Is there a gap in a four-state chain with the moves 01 ↔ 10, 21 ↔ 30 and 23 ↔ 32?

Each site of an infinite chain has the states |0⟩, |1⟩, |2⟩, |3⟩, and H = Σhᵢ, where hᵢ acts on 2 consecutive sites as P₁ + P₂ + P₃ + 2P₄, with orthogonal projectors on
P₁: |01⟩ − 2|10⟩
P₂: 2|21⟩ − |30⟩
P₃: |23⟩ − 2|32⟩
P₄: the span of |11⟩, |22⟩
Bound Δ, the infimum of the positive spectrum over all finite defects and domain walls between zero-energy states.

All bounds are rounded outwards (lower ones down, upper ones up). The percentage width comes from the printed bounds.

The moves conserve the counts N(1) − N(2) and N(1) + N(3). Up to period 3, the repeating patterns on which no term acts are 0, 3, 02, 13, 002 and 133.

Upper bounds. H maps a finite defect in such patterns only to other shapes and positions of it, and any positive level among these is at least Δ. A search of hundreds of defects for low levels gave these examples:
- …000 2001 333…, …000 2010 333…, …000 2100 333… and …000 3000 333… form a closed class, which stays in place. On it 5H = [[1,−2,0,0], [−2,5,−2,0], [0,−2,8,−2], [0,0,−2,1]]. Here there is 1 zero mode, and the next level is (5 − 2√5)/5 ≤ 0.1056.
- …000 20001 333…, …000 20010 333…, …000 20100 333…, …000 21000 333… and …000 30000 333… form a closed class, which stays in place. On it 5H = [[1,−2,0,0,0], [−2,5,−2,0,0], [0,−2,5,−2,0], [0,0,−2,8,−2], [0,0,0,−2,1]]. Here there is 1 zero mode, and the next level is at most 0.08471, a root of 625x⁴ − 2500x³ + 3150x² − 1300x + 89.
- …000 2211 333…, …000 2301 333…, …000 3201 333…, …000 2310 333…, …000 3210 333… and …000 3300 333… form a closed class, which stays in place. On it 5H = [[24,−2,0,0,0,0], [−2,3,−2,−2,0,0], [0,−2,5,0,−2,0], [0,−2,0,5,−2,0], [0,0,−2,−2,12,−2], [0,0,0,0,−2,1]]. Here the lowest level is at most 0.0687962.

On 3 sites, h₁+h₂ splits the strings on which it acts into connected classes:
001 010 100 (and 1 more with this spectrum): [[1,−2,0], [−2,5,−2], [0,−2,4]]/5, eigenvalues 0, 3/5, 7/5
011 101 110 (and 1 more with this spectrum): [[11,−2,0], [−2,5,−2], [0,−2,14]]/5, characteristic polynomial 25x³ − 150x² + 271x − 134, eigenvalues 0.805, 2.30, 2.90
012 102 (and 7 more with this spectrum): [[1,−2], [−2,4]]/5, eigenvalues 0, 1
022 (and 5 more with this spectrum): 2
111 (and 1 more with this spectrum): 4
201 210 300 (and 1 more with this spectrum): [[1,−2,0], [−2,8,−2], [0,−2,1]]/5, eigenvalues 0, 1/5, 9/5
211 301 310 (and 1 more with this spectrum): [[14,−2,0], [−2,2,−2], [0,−2,4]]/5, characteristic polynomial 25x³ − 100x² + 84x − 8, eigenvalues 0.109, 1.02, 2.87

Lower bounds. Let εₘ be the least nonzero level of m consecutive terms with open ends. Terms more than 1 apart commute, so their products are ≥ 0, and ‖h‖ ≤ 2. Squaring the block and adding its translates, as Knabe did, then gives Δ ≥ (mεₘ − 2)/(m − 1), which no length below makes positive. More flexibly, a semidefinite program makes Σᵢⱼhᵢhⱼ/(m − |i − j|) − γΣhᵢ/m + Y⊗1 − 1⊗Y ≥ 0 on the block, where Y acts on the excited states of m − 1 terms, within each class of strings that they connect. Over all translates Y cancels and only distant products are missing, so H² ≥ γH and Δ ≥ γ.
m | largest matrix | εₘ ≥ | in the class of | unknowns in Y | γ | seconds
2 | 3 | 0.1089 | 211 | 5 | fails (≈ −0.40) | 0.03
3 | 6 | 0.0687 | 2211 | 52 | 0.0306 | 0.3
4 | 10 | 0.0687 | 02211 | 374 | 0.0687960 | 1
5 | 20 | 0.0687 | 002211 | – | not run | 0.5

What mattered at m = 4. Each version of that inequality is limited by a worst block state (uncertified), whose products at distance 0, 1, … add up to about the best γ, in units of its energy. With Y = 0 it has 18, 32, 32, 18% of its energy on successive terms (averaged over degenerate states), whereas Y forces equal shares.
version | % of its energy in the leading parts of h | products by distance | γ
Y = 0 | P₂: 63.2, P₄: 34.2, P₁: 1.3, P₃: 1.3 | 1.341, −1.636, ≈0, ≈0 | none
no products beyond distance 1 | P₂: 63, P₄: 35, P₁: 1, P₃: 1 | 1.349, −1.743 | none
full | P₂: 69, P₄: 11, P₁: 10, P₃: 10 | 1.1082, −1.2835, 0.2441, ≈0 | 0.0687960

So 0.0687960 ≤ Δ ≤ 0.0687962, a width of under 0.001% of the upper bound.